Which solvable potential comes closest to a charge with two screening lengths in two dimensions?

In the continuum in two dimensions, H = −½∇² + V(r) in atomic units, with V(r) = −(4e^(−r) + 2e^(−4r))/r. With n radial nodes, bound the levels (n = 0, m = 0), (n = 0, |m| = 1) and (n = 1, m = 0) by pointwise comparison with solvable potentials. Errors, in brackets, are relative to the binding energy.

Bounds are rounded outwards (lower ones down, upper ones up). Errors and the gap come from the printed numbers.

Let U be V plus the centrifugal term. If U − W ≥ c everywhere, min–max puts each level above c plus W's level, and U − W ≤ c puts it below. Each c is proved in interval arithmetic, for rounded parameters. Only some of the forms tried are listed. On each side the last is the best, leaving aside any that barely improves on a simpler one. Errors are measured from the middle of the node count's interval.

For n = 0, m = 0, U = −(4e^(−r) + 2e^(−4r))/r − 0.125/r², and a validated node count gives −61.3092 < E < −61.3091.
- The Coulomb form, W = ½[s(s − 1)/r² − b/r], has the level ½[−b²/(2n + 2s)²]. With s = 0.5 and b = 12: W = −0.125/r² − 6/r and U − W ≥ 0, tightest at r = ∞. Adding ½[−(12/1)²] ≈ −72.00 gives E ≥ −72.0 (17%).
- The Eckart form, W = ½[s(s − 1)α²/sinh²(αr) − bα coth(αr)], has the level ½[−b²/(2n + 2s)² − α²(n + s)²] if b > 2α(n + s)². With α = 2.7, s = 0.5 and b = 12: W = −0.91125/sinh²(2.7r) − 16.2 coth(2.7r) and U − W ≥ 11.5504, tightest at r ≈ 0.091. Adding ½[−(12/1)² − 1.35²] ≈ −72.9113 gives E ≥ −61.361 (0.085%).
- From below, the search found no gain from moving s away from 0.5 in the Coulomb form.
- Coulomb, with s = 0.5 and b = 11.9: W = −0.125/r² − 5.95/r and U − W ≤ 10.165, tightest at r ≈ 0.056. Adding ½[−(11.9/1)²] ≈ −70.805 gives E ≤ −60.64 (1.1%).
- From above, the search found no gain from moving s away from 0.5 in the Coulomb form.
The gap is 1.2%. This is how far the two best curves lie from U:
r | 0.009 | 0.029 | 0.071 | 0.14 | 0.25
probability inside r | 2% | 15% | 50% | 84% | 98%
Eckart, below | 0.12 | 0.06 | 0.01 | 0.03 | 0.31
Coulomb, above | 3.88 | 0.39 | 0.04 | 0.66 | 1.77

For n = 0, |m| = 1, U = −(4e^(−r) + 2e^(−4r))/r + 0.375/r², and a validated node count gives −1.4396 < E < −1.4395.
- Eckart, with α = 1.4, s = 1.43 and b = 9.96: W = 0.602602/sinh²(1.4r) − 6.972 coth(1.4r) and U − W ≥ 6.5488, tightest at r ≈ 0.77. Adding ½[−(9.96/2.86)² − 2.002²] ≈ −8.0680 gives E ≥ −1.520 (5.6%).
- Coulomb, with s = 1.5 and b = 8.82: W = 0.375/r² − 4.41/r and U − W ≤ 3.428, tightest at r ≈ 0.51. Adding ½[−(8.82/3)²] ≈ −4.322 gives E ≤ −0.89 (38%).
- Eckart, with α = 1.3, s = 1.5 and b = 10.6: W = 0.63375/sinh²(1.3r) − 6.89 coth(1.3r) and U − W ≤ 6.917, tightest at r ≈ 0.37 and 5.1. Adding ½[−(10.6/3)² − 1.95²] ≈ −8.143 gives E ≤ −1.22 (15%).

For n = 1, m = 0, U = −(4e^(−r) + 2e^(−4r))/r − 0.125/r², and a validated node count gives −1.868 < E < −1.867.
- Eckart, with α = 1.7, s = 0.5 and b = 12: W = −0.36125/sinh²(1.7r) − 10.2 coth(1.7r) and U − W ≥ 9.175, tightest at r ≈ 0.67. Adding ½[−(12/3)² − 2.55²] ≈ −11.251 gives E ≥ −2.08 (11%).
- Coulomb, with s = 0.5 and b = 8.81: W = −0.125/r² − 4.405/r and U − W ≤ 3.418, tightest at r ≈ 0.51. Adding ½[−(8.81/3)²] ≈ −4.312 gives E ≤ −0.89 (52%).
- Eckart, with α = 1.2, s = 0.5 and b = 10.5: W = −0.18/sinh²(1.2r) − 6.3 coth(1.2r) and U − W ≤ 6.354, tightest at r ≈ 0.37 and ∞. Adding ½[−(10.5/3)² − 1.8²] ≈ −7.745 gives E ≤ −1.39 (26%).

By these comparisons, the step from (n = 1, m = 0) up to (n = 0, |m| = 1) is between −0.13 and 0.86, which leaves their order open.